Turning an unconverged T2′ solve into a rigorous bound

Example 1: fluorosilane with its F–Si bond stretched to 1.85 Å, in 6-31G*

Fluorosilane (FH₃Si, SMILES F[SiH3]), with its F–Si bond stretched from 1.61 to 1.85 Å. Its nuclei are fixed at these points, in Å:
F 0 1.253 0
Si 0 −0.597 0
H3 0.702 −0.976 1.216
H4 0.702 −0.976 −1.216
H5 −1.404 −0.976 0
We keep 14 electrons in 32 localized RHF/6-31G* orbitals, and freeze 12 core electrons. Filled in Hartree–Fock: 1 = sp(F), 2 = px(F), 3 = pz(F), 4 = σ(F–Si), 5 = σ(Si–H3), 6 = σ(Si–H4), 7 = σ(Si–H5). Empty: 8 = σ*(F–Si), 9 = σ*(Si–H3), 10 = σ*(Si–H4), 11 = σ*(Si–H5). Outer (empty, and beyond the valence shells): 12–20 = s, px, py, pz, dxy, dyz, dz², dxz, dx²−y² on F; 21–29 = s, px, py, pz, dxy, dyz, dz², dxz, dx²−y² on Si; 30 = s on H3; 31 = s on H4; 32 = s on H5.

H is the Hamiltonian in these orbitals, defined by its integrals rounded to doubles, and E₀ is its lowest singlet energy, in this finite basis and not the continuum. Energies are in millihartree, measured from the Hartree–Fock energy, rounded to −390.11618 hartree. Hartree–Fock means the solution that our iterations reach, which need not be the lowest. Bounds are proved, rounding errors included, and other numbers are only computed. The bounds are rounded outwards, and the windows between them come from the printed numbers. A solve can stop short of its optimum, usually by under 0.1 millihartree, so two solves of the same program can differ slightly.

A lower bound L comes from a semidefinite program that writes H − L as a sum of squares, plus terms that vanish at this electron number and spin. The P, Q and G conditions supply the squares O†O in which O is a sum of terms a_p a_q (P), of terms a†_p a†_q (Q), or of terms a†_p a_q and a constant (G). The T2′ condition supplies (C + u)†(C + u) + (C + v)(C + v)†, whose three-body parts cancel. Here C is a sum of cubic terms a†_p a_q a_r, and u and v are sums of single annihilators. We use the doublet part of T2′, in which C has spin ½ and is a sum of terms E_pq a_r, where E_pq = a†_p↑ a_q↑ + a†_p↓ a_q↓. The dual program minimizes the energy over one- and two-electron density matrices that give the vanishing terms a zero mean and no allowed square a negative one. No real state need have these relaxed density matrices.

An upper bound comes from a trial state, for which we try two or more choices of orbitals and starting point, suggested by a rough solve with T2′, and keep the most promising. Apart from the bound, we compute the state's second-order perturbation correction, from a random sample of its terms if there are too many to sum.

A selected-CI trial state of about 1 million determinants in localized orbitals gives E₀ ≤ −277.5, and second-order perturbation theory would lower its energy by 2.7. P, Q and G give E₀ ≥ −345.0, so the window between the bounds is 67.5 wide.

An iterative solver never satisfies the identity exactly. Any coefficients prove some bound. Subtract the Q, G and T2′ squares and the vanishing terms from H, choosing the latter so that no one-electron part is left. What remains is a constant c plus a sum over pairs of electrons of one two-electron operator K, which in an exact certificate would be the Gram matrix of the P squares. Each pair contributes at least K's lowest eigenvalue λ for its spin. A singlet of N = 14 electrons has N(N + 2)/8 = 28 singlet pairs and 3N(N − 2)/8 = 63 triplet pairs. So E₀ ≥ c + 28 λ(singlet) + 63 λ(triplet). In the tables we round c and each λ down, and work out that bound from them.

We add T2′, and solve with an augmented Lagrangian method that works on the squares' coefficients directly. It penalizes the identity's squared error, its Lagrange multipliers are the density matrices, and each step is one quasi-Newton update. We stop after various numbers of steps. The energy of the density matrices is no bound, as they aren't yet feasible or optimal.
steps | energy of the density matrices | c | λ(singlet) | λ(triplet) | E₀ ≥
20 | −276.8 | −686.69 | −32.0 | −15.5 | −2559.2
45 | −288.9 | −347.61 | −7.81 | −3.75 | −802.6
75 | −284.7 | −276.44 | −4.45 | −1.57 | −500.0
115 | −283.2 | −272.20 | −2.19 | −0.791 | −383.4
165 | −283.3 | −272.16 | −2.02 | −0.497 | −360.1
225 | −282.6 | −279.31 | −1.45 | −0.416 | −346.2
380 | −282.6 | −282.50 | −0.312 | −0.0332 | −293.4

Look at step 75, where the eigenvalues cost about 28·4.45 + 63·1.57 = 223.5. That assumes that every pair sits in K's lowest eigenvector. Here are its three lowest for each spin, with their largest components on pairs of orbitals, and the number of pairs that the trial state has in each.
spin | eigenvalue | largest components | pairs in the trial state
singlet | −4.45 | 0.66 (28,8) − 0.29 (28,23) − 0.20 (26,11) | 0.001
singlet | −3.51 | 0.52 (22,8) − 0.37 (27,8) + 0.19 (23,22) | 0.004
singlet | −3.18 | 0.35 (21,8) + 0.25 (7,4) − 0.25 (11,4) | 0.17
triplet | −1.57 | 0.35 (8,4) − 0.25 (29,3) + 0.25 (8,2) | 0.071
triplet | −1.54 | 0.40 (29,3) + 0.29 (8,2) − 0.26 (23,2) | 0.037
triplet | −1.47 | 0.42 (8,4) + 0.33 (29,3) + 0.23 (12,8) | 0.066

One remedy bounds the remainder with P, Q and G in place of P alone. We hold that step's T2′ squares fixed, multiply their sum by a factor θ, and solve the cheaper program for the other squares. Taking θ below 1 leaves a share of H to absorb the error. For an exact certificate it would cost at most (1 − θ) times the gain of T2′ over P, Q and G.
θ | E₀ ≥ | window
1 | −314.2 | 36.7
0.98 | −286.9 | 9.4
0.97 | −286.3 | 8.8
0.9 | −288.9 | 11.4
0.8 | −294.5 | 17.0

Another remedy repairs the identity. From step 75 we stop optimizing the bound, and only minimize the identity's squared error over the coefficients of all the squares.
repair steps | c | λ(singlet) | λ(triplet) | E₀ ≥
2 | −284.14 | −2.51 | −0.826 | −406.5
5 | −288.24 | −0.506 | −0.182 | −313.9
10 | −283.30 | −0.145 | −0.0371 | −289.7
20 | −283.26 | −0.0037 | −0.0013 | −283.5
40 | −283.27 | −0.0001 | −0.0001 | −283.3

Such a direct repair can cost the bound more than it needs to. A gradual one first goes on optimizing with the density matrices held fixed, while it raises the penalty on the error in three stages of 40 steps. Here are both, from each stop. From the 30th repair step on we check the bound now and then, until the error is negligible or we reach 300 steps, and give the best.
steps | E₀ ≥, after a direct repair | after a gradual one
20 | −313.7 | −286.5
45 | −285.5 | −283.6
75 | −283.3 | −283.0
115 | −282.9 | −282.8
165 | −282.7 | −282.6
225 | −282.6 | −282.6
380 | −282.6 | −282.6
A converged solve gives E₀ ≥ −282.6, a window of 5.1.

Example 2: silylamine with its N–Si bond stretched to 2.95 Å, in 6-31G

The definitions and methods carry over from above, with every symbol now referring to this example.

Silylamine (H₅NSi, SMILES N[SiH3]), with its N–Si bond stretched from 1.72 to 2.95 Å. Its nuclei are fixed at these points, in Å:
N 1.942 0.101 0
Si −1.005 −0.02 0
H3 2.439 −0.202 0.822
H4 2.439 −0.202 −0.822
H5 −1.411 0.673 1.22
H6 −1.58 −1.375 0
H7 −1.411 0.673 −1.22
We keep 14 electrons in 26 localized RHF/6-31G orbitals, and freeze 12 core electrons. Filled in Hartree–Fock: 1 = sp(N), 2 = σ(N–Si), 3 = σ(N–H3), 4 = σ(N–H4), 5 = σ(Si–H5), 6 = σ(Si–H6), 7 = σ(Si–H7). Empty: 8 = σ*(N–Si), 9 = σ*(N–H3), 10 = σ*(N–H4), 11 = σ*(Si–H5), 12 = σ*(Si–H6), 13 = σ*(Si–H7). Outer (empty, and beyond the valence shells): 14–17 = s, px, py, pz on N; 18–21 = s, px, py, pz on Si; 22 = s on H3; 23 = s on H4; 24 = s on H5; 25 = s on H6; 26 = s on H7.

Energies are in millihartree, measured from the Hartree–Fock energy, rounded to −346.04001 hartree.

A selected-CI trial state of about 500,000 determinants in localized orbitals gives E₀ ≤ −240.3, and second-order perturbation theory would lower its energy by 2.3. P, Q and G give E₀ ≥ −302.0, so the window between the bounds is 61.7 wide.

A singlet of N = 14 electrons has N(N + 2)/8 = 28 singlet pairs and 3N(N − 2)/8 = 63 triplet pairs. So E₀ ≥ c + 28 λ(singlet) + 63 λ(triplet).

We add T2′, and solve with an augmented Lagrangian method that works on the squares' coefficients directly. We stop after various numbers of steps.
steps | energy of the density matrices | c | λ(singlet) | λ(triplet) | E₀ ≥
20 | −222.5 | −778.43 | −67.2 | −19.7 | −3901.2
45 | −234.4 | −386.56 | −30.9 | −4.78 | −1552.9
75 | −237.6 | −261.49 | −11.0 | −2.18 | −706.9
115 | −241.9 | −254.19 | −3.07 | −0.814 | −391.5
165 | −240.7 | −246.40 | −1.11 | −0.386 | −301.8
225 | −246.6 | −245.09 | −1.49 | −0.468 | −316.3
380 | −244.7 | −245.35 | −0.983 | −0.256 | −289.1
620 | −245.6 | −244.24 | −0.628 | −0.0701 | −266.3
860 | −244.9 | −245.01 | −0.859 | −0.0688 | −273.4

Look at step 115, where the eigenvalues cost about 28·3.07 + 63·0.814 = 137.2.
spin | eigenvalue | largest components | pairs in the trial state
singlet | −3.07 | 0.46 (8,8) + 0.45 (8,2) + 0.29 (2,1) | 0.33
singlet | −2.25 | 0.33 (8,1) + 0.22 (18,12) + 0.21 (18,13) | 0.15
singlet | −2.09 | 0.50 (8,1) + 0.40 (2,2) + 0.27 (1,1) | 0.43
triplet | −0.814 | 0.74 (8,1) + 0.42 (8,2) − 0.18 (2,1) | 0.59
triplet | −0.759 | 0.60 (8,4) + 0.45 (8,3) − 0.24 (4,1) | 0.79
triplet | −0.727 | 0.51 (8,3) + 0.36 (17,8) − 0.34 (8,4) | 0.56

One remedy bounds the remainder with P, Q and G in place of P alone.
θ | E₀ ≥ | window
1 | −268.2 | 27.9
0.995 | −261.0 | 20.7
0.99 | −259.5 | 19.2
0.98 | −257.9 | 17.6
0.97 | −257.0 | 16.7

Another remedy repairs the identity. From step 115 we stop optimizing the bound, and only minimize the identity's squared error over the coefficients of all the squares.
repair steps | c | λ(singlet) | λ(triplet) | E₀ ≥
2 | −251.74 | −3.01 | −0.626 | −375.5
5 | −250.38 | −3.20 | −0.438 | −367.6
10 | −249.88 | −2.34 | −0.307 | −334.8
20 | −249.36 | −0.135 | −0.0296 | −255.1
40 | −249.36 | −0.0028 | −0.0006 | −249.5
80 | −249.36 | −0.0001 | −0.0001 | −249.4

steps | E₀ ≥, after a direct repair | after a gradual one
20 | −336.1 | −248.5
45 | −274.4 | −247.1
75 | −255.3 | −246.3
115 | −249.4 | −245.8
165 | −245.9 | −245.5
225 | −245.4 | −245.3
380 | −245.1 | −245.0
620 | −245.0 | −245.0
860 | −245.0 | −245.0
A converged solve gives E₀ ≥ −245.0, a window of 4.7.

Example 3: ScF₂⁺ with its Sc–F3 bond stretched to 2.40 Å (singlet), in 6-31G*

The definitions and methods carry over from above, with every symbol now referring to this example.

ScF₂⁺, bent to 120°, with its Sc–F3 bond stretched from 1.79 to 2.40 Å. Its nuclei are fixed at these points, in Å:
Sc 0.473 0.157 0
F2 −0.532 1.638 0
F3 −0.573 −2.003 0
We keep 16 electrons in 51 localized RHF/6-31G* orbitals, and freeze 22 core electrons. Filled in Hartree–Fock: 1 = σ(Sc–F2), 2 = sp(F2), 3 = pz(F2), 4 = p(F2), 5 = s(F3), 6 = p(F3), 7 = pz(F3), 8 = p′(F3). Empty: 9 = sd(Sc), 10 = d(Sc), 11 = d′(Sc), 12 = d′′(Sc), 13 = d′′′(Sc), 14 = sd′(Sc). Outer (empty, and beyond the valence shells): 15–33 = s, px, py, pz, px′, py′, pz′, dxy, dyz, dz², dxz, dx²−y², f−3, f−2, f−1, f+0, f+1, f+2, f+3 on Sc; 34–42 = s, px, py, pz, dxy, dyz, dz², dxz, dx²−y² on F2; 43–51 = s, px, py, pz, dxy, dyz, dz², dxz, dx²−y² on F3.

Energies are in millihartree, measured from the Hartree–Fock energy, rounded to −958.38121 hartree.

A selected-CI trial state of about 1 million determinants in natural orbitals gives E₀ ≤ −410.8, and second-order perturbation theory would lower its energy by 8.6. P, Q and G give E₀ ≥ −505.0, so the window between the bounds is 94.2 wide.

A singlet of N = 16 electrons has N(N + 2)/8 = 36 singlet pairs and 3N(N − 2)/8 = 84 triplet pairs. So E₀ ≥ c + 36 λ(singlet) + 84 λ(triplet).

We add T2′, and solve with an augmented Lagrangian method that works on the squares' coefficients directly. We stop after various numbers of steps.
steps | energy of the density matrices | c | λ(singlet) | λ(triplet) | E₀ ≥
20 | −405.2 | −837.95 | −51.7 | −33.2 | −5488.0
45 | −416.7 | −506.73 | −12.1 | −8.52 | −1658.1
75 | −424.4 | −481.22 | −9.52 | −4.70 | −1218.8
115 | −431.2 | −403.26 | −7.72 | −2.49 | −890.4
165 | −427.7 | −429.31 | −8.88 | −2.87 | −990.1
225 | −426.0 | −424.52 | −8.27 | −2.47 | −929.8
380 | −425.5 | −426.17 | −0.721 | −0.296 | −477.0
620 | −425.7 | −427.54 | −2.61 | −0.298 | −546.6
860 | −426.0 | −425.68 | −0.963 | −0.0744 | −466.6

Look at step 45, where the eigenvalues cost about 36·12.1 + 84·8.52 = 1151.3.
spin | eigenvalue | largest components | pairs in the trial state
singlet | −12.1 | 0.33 (12,11) + 0.30 (12,9) + 0.25 (14,12) | 0.005
singlet | −12.0 | 0.27 (14,14) − 0.26 (11,9) − 0.25 (36,14) | 0.015
singlet | −11.7 | 0.40 (2,2) + 0.33 (4,4) + 0.30 (3,3) | 0.55
triplet | −8.52 | 0.42 (14,4) + 0.35 (4,2) + 0.31 (13,2) | 0.77
triplet | −7.84 | 0.40 (14,3) + 0.35 (3,2) − 0.32 (3,1) | 0.88
triplet | −7.07 | 0.55 (4,3) + 0.42 (13,3) − 0.41 (12,4) | 1.09

One remedy bounds the remainder with P, Q and G in place of P alone.
θ | E₀ ≥ | window
1 | −549.3 | 138.5
0.995 | −513.8 | 103.0
0.99 | −490.9 | 80.1
0.97 | −463.8 | 53.0
0.95 | −458.3 | 47.5

Another remedy repairs the identity. From step 45 we stop optimizing the bound, and only minimize the identity's squared error over the coefficients of all the squares.
repair steps | c | λ(singlet) | λ(triplet) | E₀ ≥
2 | −494.14 | −10.6 | −6.03 | −1382.3
5 | −490.22 | −7.88 | −3.82 | −1094.8
10 | −495.45 | −6.07 | −2.34 | −910.6
20 | −472.88 | −2.38 | −0.501 | −600.7
40 | −457.59 | −0.0869 | −0.0175 | −462.2
80 | −457.10 | −0.0001 | −0.0001 | −457.2

steps | E₀ ≥, after a direct repair | after a gradual one
20 | −604.4 | −443.9
45 | −457.1 | −432.6
75 | −439.4 | −429.0
115 | −431.4 | −427.3
165 | −428.9 | −426.6
225 | −427.0 | −426.2
380 | −426.0 | −426.0
620 | −426.0 | −425.9
860 | −425.9 | −425.9
A converged solve gives E₀ ≥ −426.0, a window of 15.2.

Example 4: disulfane with its H3–S1–S2–H4 dihedral at 90°, in 6-31G*

The definitions and methods carry over from above, with every symbol now referring to this example.

Disulfane (H₂S₂, SMILES SS, with its heavy atoms numbered from the left), turned about its S1–S2 bond so that the dihedral H3–S1–S2–H4 is 90° (from 96°). Its nuclei are fixed at these points, in Å:
S1 −0.095 1.018 0.055
S2 0.095 −1.018 0.055
H3 0.822 1.294 −0.883
H4 −0.822 −1.294 −0.883
We keep 14 electrons in 30 localized RHF/6-31G* orbitals, and freeze 20 core electrons. Filled in Hartree–Fock: 1 = sp(S1), 2 = p(S1), 3 = σ(S1–S2), 4 = σ(S1–H3), 5 = sp(S2), 6 = p(S2), 7 = σ(S2–H4). Empty: 8 = σ*(S1–S2), 9 = σ*(S1–H3), 10 = σ*(S2–H4). Outer (empty, and beyond the valence shells): 11–19 = s, px, py, pz, dxy, dyz, dz², dxz, dx²−y² on S1; 20–28 = s, px, py, pz, dxy, dyz, dz², dxz, dx²−y² on S2; 29 = s on H3; 30 = s on H4.

Energies are in millihartree, measured from the Hartree–Fock energy, rounded to −796.17076 hartree.

A selected-CI trial state of about 1.9 million determinants in localized orbitals gives E₀ ≤ −272.6, and second-order perturbation theory would lower its energy by 5.1. P, Q and G give E₀ ≥ −375.5, so the window between the bounds is 102.9 wide.

A singlet of N = 14 electrons has N(N + 2)/8 = 28 singlet pairs and 3N(N − 2)/8 = 63 triplet pairs. So E₀ ≥ c + 28 λ(singlet) + 63 λ(triplet).

We add T2′, and solve with an augmented Lagrangian method that works on the squares' coefficients directly. We stop after various numbers of steps.
steps | energy of the density matrices | c | λ(singlet) | λ(triplet) | E₀ ≥
20 | −282.5 | −908.71 | −37.1 | −12.5 | −2735.1
45 | −280.9 | −371.51 | −8.02 | −2.15 | −731.6
75 | −279.8 | −286.85 | −1.81 | −0.614 | −376.3
115 | −282.3 | −273.62 | −1.40 | −0.499 | −344.3
165 | −280.8 | −281.18 | −3.28 | −0.254 | −389.1
225 | −280.9 | −279.09 | −2.12 | −0.306 | −357.8
380 | −280.7 | −280.68 | −0.437 | −0.0129 | −293.8

Look at step 165, where the eigenvalues cost about 28·3.28 + 63·0.254 = 107.8.
spin | eigenvalue | largest components | pairs in the trial state
singlet | −3.28 | 0.38 (21,12) − 0.37 (29,23) − 0.33 (23,12) | 0.000
singlet | −2.19 | 0.43 (23,14) + 0.41 (23,12) − 0.35 (21,14) | 0.000
singlet | −0.870 | 0.44 (20,14) + 0.35 (20,12) − 0.25 (23,11) | 0.002
triplet | −0.254 | 0.38 (9,2) − 0.34 (9,1) − 0.32 (9,4) | 0.13
triplet | −0.252 | 0.35 (8,2) − 0.27 (14,1) − 0.19 (8,1) | 0.26
triplet | −0.244 | 0.34 (29,4) + 0.31 (9,4) − 0.21 (6,5) | 0.38

One remedy bounds the remainder with P, Q and G in place of P alone.
θ | E₀ ≥ | window
1 | −290.3 | 17.7
0.99 | −281.6 | 9.0
0.97 | −282.9 | 10.3
0.95 | −284.4 | 11.8
0.9 | −288.5 | 15.9

Another remedy repairs the identity. From step 165 we stop optimizing the bound, and only minimize the identity's squared error over the coefficients of all the squares.
repair steps | c | λ(singlet) | λ(triplet) | E₀ ≥
2 | −281.38 | −1.95 | −0.141 | −344.9
5 | −281.09 | −0.503 | −0.0363 | −297.5
10 | −280.78 | −0.0100 | −0.0025 | −281.3
20 | −280.79 | −0.0007 | −0.0001 | −280.9
40 | −280.79 | −0.0001 | −0.0001 | −280.8

steps | E₀ ≥, after a direct repair | after a gradual one
20 | −315.7 | −282.4
45 | −282.4 | −281.4
75 | −281.3 | −281.1
115 | −281.0 | −280.9
165 | −280.8 | −280.8
225 | −280.8 | −280.8
380 | −280.8 | −280.8
A converged solve gives E₀ ≥ −280.8, a window of 8.2.

Example 5: nitroxyl, in 6-31G*

The definitions and methods carry over from above, with every symbol now referring to this example.

Nitroxyl (HNO, SMILES N=O). Its nuclei are fixed at these points, in Å:
N 0.157 0.557 0
O −0.044 −0.627 0
H −0.743 1.12 0
We keep 12 electrons in 28 localized RHF/6-31G* orbitals, and freeze 4 core electrons. Filled in Hartree–Fock: 1 = sp(N), 2 = σ(N–O), 3 = πz(N–O), 4 = σ(N–H), 5 = sp(O), 6 = p(O). Empty: 7 = σ*(N–O), 8 = πz*(N–O), 9 = σ*(N–H). Outer (empty, and beyond the valence shells): 10–18 = s, px, py, pz, dxy, dyz, dz², dxz, dx²−y² on N; 19–27 = s, px, py, pz, dxy, dyz, dz², dxz, dx²−y² on O; 28 = s on H.

Energies are in millihartree, measured from the Hartree–Fock energy, rounded to −129.78173 hartree.

A selected-CI trial state of about 2 million determinants in localized orbitals gives E₀ ≤ −357.8, and second-order perturbation theory would lower its energy by 1.6. P, Q and G give E₀ ≥ −462.9, so the window between the bounds is 105.1 wide.

A singlet of N = 12 electrons has N(N + 2)/8 = 21 singlet pairs and 3N(N − 2)/8 = 45 triplet pairs. So E₀ ≥ c + 21 λ(singlet) + 45 λ(triplet).

We add T2′, and solve with an augmented Lagrangian method that works on the squares' coefficients directly. We stop after various numbers of steps.
steps | energy of the density matrices | c | λ(singlet) | λ(triplet) | E₀ ≥
20 | −363.4 | −879.92 | −81.3 | −22.2 | −3586.3
45 | −368.8 | −422.52 | −17.7 | −3.76 | −963.5
75 | −364.2 | −372.81 | −3.82 | −1.17 | −505.7
115 | −366.8 | −356.19 | −2.44 | −0.845 | −445.5
165 | −362.5 | −359.77 | −1.77 | −0.566 | −422.5
225 | −363.4 | −356.76 | −3.72 | −0.399 | −452.9
380 | −362.5 | −362.41 | −0.221 | −0.0323 | −368.6

Look at step 165, where the eigenvalues cost about 21·1.77 + 45·0.566 = 62.6.
spin | eigenvalue | largest components | pairs in the trial state
singlet | −1.77 | 0.76 (8,1) − 0.31 (8,6) − 0.24 (3,1) | 0.11
singlet | −1.60 | 0.22 (27,10) − 0.21 (24,22) + 0.21 (28,14) | 0.002
singlet | −1.54 | 0.27 (16,12) − 0.27 (27,16) − 0.21 (23,16) | 0.002
triplet | −0.566 | 0.45 (8,1) + 0.29 (8,4) + 0.28 (3,1) | 0.54
triplet | −0.558 | 0.35 (7,1) + 0.26 (6,5) + 0.25 (6,4) | 0.66
triplet | −0.547 | 0.45 (7,4) + 0.43 (21,4) + 0.28 (4,2) | 0.41

One remedy bounds the remainder with P, Q and G in place of P alone.
θ | E₀ ≥ | window
1 | −374.0 | 16.2
0.995 | −364.8 | 7.0
0.98 | −364.5 | 6.7
0.95 | −366.4 | 8.6
0.8 | −379.8 | 22.0

Another remedy repairs the identity. From step 165 we stop optimizing the bound, and only minimize the identity's squared error over the coefficients of all the squares.
repair steps | c | λ(singlet) | λ(triplet) | E₀ ≥
2 | −360.12 | −1.49 | −0.418 | −410.3
5 | −362.69 | −0.888 | −0.114 | −386.5
10 | −363.54 | −0.143 | −0.0604 | −369.3
20 | −362.71 | −0.0262 | −0.0092 | −363.7
40 | −362.71 | −0.0002 | −0.0001 | −362.8

steps | E₀ ≥, after a direct repair | after a gradual one
20 | −420.9 | −365.1
45 | −368.3 | −363.8
75 | −363.6 | −363.2
115 | −363.0 | −362.9
165 | −362.8 | −362.7
225 | −362.6 | −362.6
380 | −362.6 | −362.6
A converged solve gives E₀ ≥ −362.6, a window of 4.8.

Example 6: nitroxyl with its N–O bond stretched to 2.10 Å, in 6-31G*

The definitions and methods carry over from above, with every symbol now referring to this example.

Nitroxyl (HNO, SMILES N=O), with its N–O bond stretched from 1.20 to 2.10 Å. Its nuclei are fixed at these points, in Å:
N 0.232 1 0
O −0.119 −1.07 0
H −0.668 1.563 0
We keep 12 electrons in 28 localized RHF/6-31G* orbitals, and freeze 4 core electrons. Filled in Hartree–Fock: 1 = s(N), 2 = p(N), 3 = σ(N–H), 4 = s(O), 5 = p(O), 6 = pz(O). Empty: 7 = pz(N), 8 = σ*(N–H), 9 = p′(O). Outer (empty, and beyond the valence shells): 10–18 = s, px, py, pz, dxy, dyz, dz², dxz, dx²−y² on N; 19–27 = s, px, py, pz, dxy, dyz, dz², dxz, dx²−y² on O; 28 = s on H.

Energies are in millihartree, measured from the Hartree–Fock energy, rounded to −129.53255 hartree.

A selected-CI trial state of about 1 million determinants in localized orbitals gives E₀ ≤ −454.9, and second-order perturbation theory would lower its energy by 1.9. P, Q and G give E₀ ≥ −574.2, so the window between the bounds is 119.3 wide.

A singlet of N = 12 electrons has N(N + 2)/8 = 21 singlet pairs and 3N(N − 2)/8 = 45 triplet pairs. So E₀ ≥ c + 21 λ(singlet) + 45 λ(triplet).

We add T2′, and solve with an augmented Lagrangian method that works on the squares' coefficients directly. We stop after various numbers of steps.
steps | energy of the density matrices | c | λ(singlet) | λ(triplet) | E₀ ≥
20 | −315.1 | −1090.57 | −106 | −21.3 | −4275.1
45 | −344.2 | −595.72 | −45.3 | −13.3 | −2145.6
75 | −420.1 | −500.89 | −27.7 | −9.91 | −1528.6
115 | −460.3 | −479.28 | −5.52 | −2.22 | −695.1
165 | −470.7 | −463.67 | −2.27 | −1.09 | −560.4
225 | −480.6 | −470.91 | −1.65 | −1.14 | −556.9
380 | −467.6 | −464.41 | −1.54 | −0.620 | −524.7
620 | −466.9 | −464.90 | −0.561 | −0.160 | −483.9
860 | −466.7 | −466.32 | −1.81 | −0.356 | −520.4

Look at step 45, where the eigenvalues cost about 21·45.3 + 45·13.3 = 1549.8.
spin | eigenvalue | largest components | pairs in the trial state
singlet | −45.3 | 0.94 (9,7) − 0.24 (7,2) + 0.09 (13,9) | 0.55
singlet | −28.7 | 0.78 (8,7) − 0.35 (7,3) − 0.30 (28,7) | 0.097
singlet | −27.7 | 0.74 (7,7) − 0.37 (9,9) + 0.30 (13,7) | 0.044
triplet | −13.3 | 0.92 (9,7) + 0.19 (7,2) + 0.14 (6,2) | 0.46
triplet | −8.70 | 0.79 (9,4) + 0.37 (19,9) + 0.26 (27,9) | 0.83
triplet | −8.54 | 0.78 (8,7) − 0.42 (7,3) − 0.24 (7,1) | 0.36

One remedy bounds the remainder with P, Q and G in place of P alone.
θ | E₀ ≥ | window
1 | −685.9 | 231.0
0.99 | −655.4 | 200.5
0.97 | −624.9 | 170.0
0.95 | −608.1 | 153.2
0.8 | −563.2 | 108.3

Another remedy repairs the identity. From step 45 we stop optimizing the bound, and only minimize the identity's squared error over the coefficients of all the squares.
repair steps | c | λ(singlet) | λ(triplet) | E₀ ≥
2 | −603.97 | −41.2 | −12.3 | −2022.7
5 | −625.17 | −34.0 | −12.3 | −1892.7
10 | −624.64 | −25.5 | −11.7 | −1686.7
20 | −672.64 | −5.39 | −1.07 | −834.0
40 | −664.64 | −0.0903 | −0.0299 | −667.9
80 | −664.03 | −0.0003 | −0.0001 | −664.1
160 | −664.03 | −0.0001 | −0.0001 | −664.1

steps | E₀ ≥, after a direct repair | after a gradual one
20 | −803.4 | −503.5
45 | −664.1 | −489.4
75 | −571.7 | −478.1
115 | −474.9 | −471.5
165 | −471.7 | −469.6
225 | −469.2 | −468.6
380 | −467.6 | −467.1
620 | −466.9 | −466.7
860 | −466.9 | −466.5
A converged solve gives E₀ ≥ −466.2, a window of 11.3.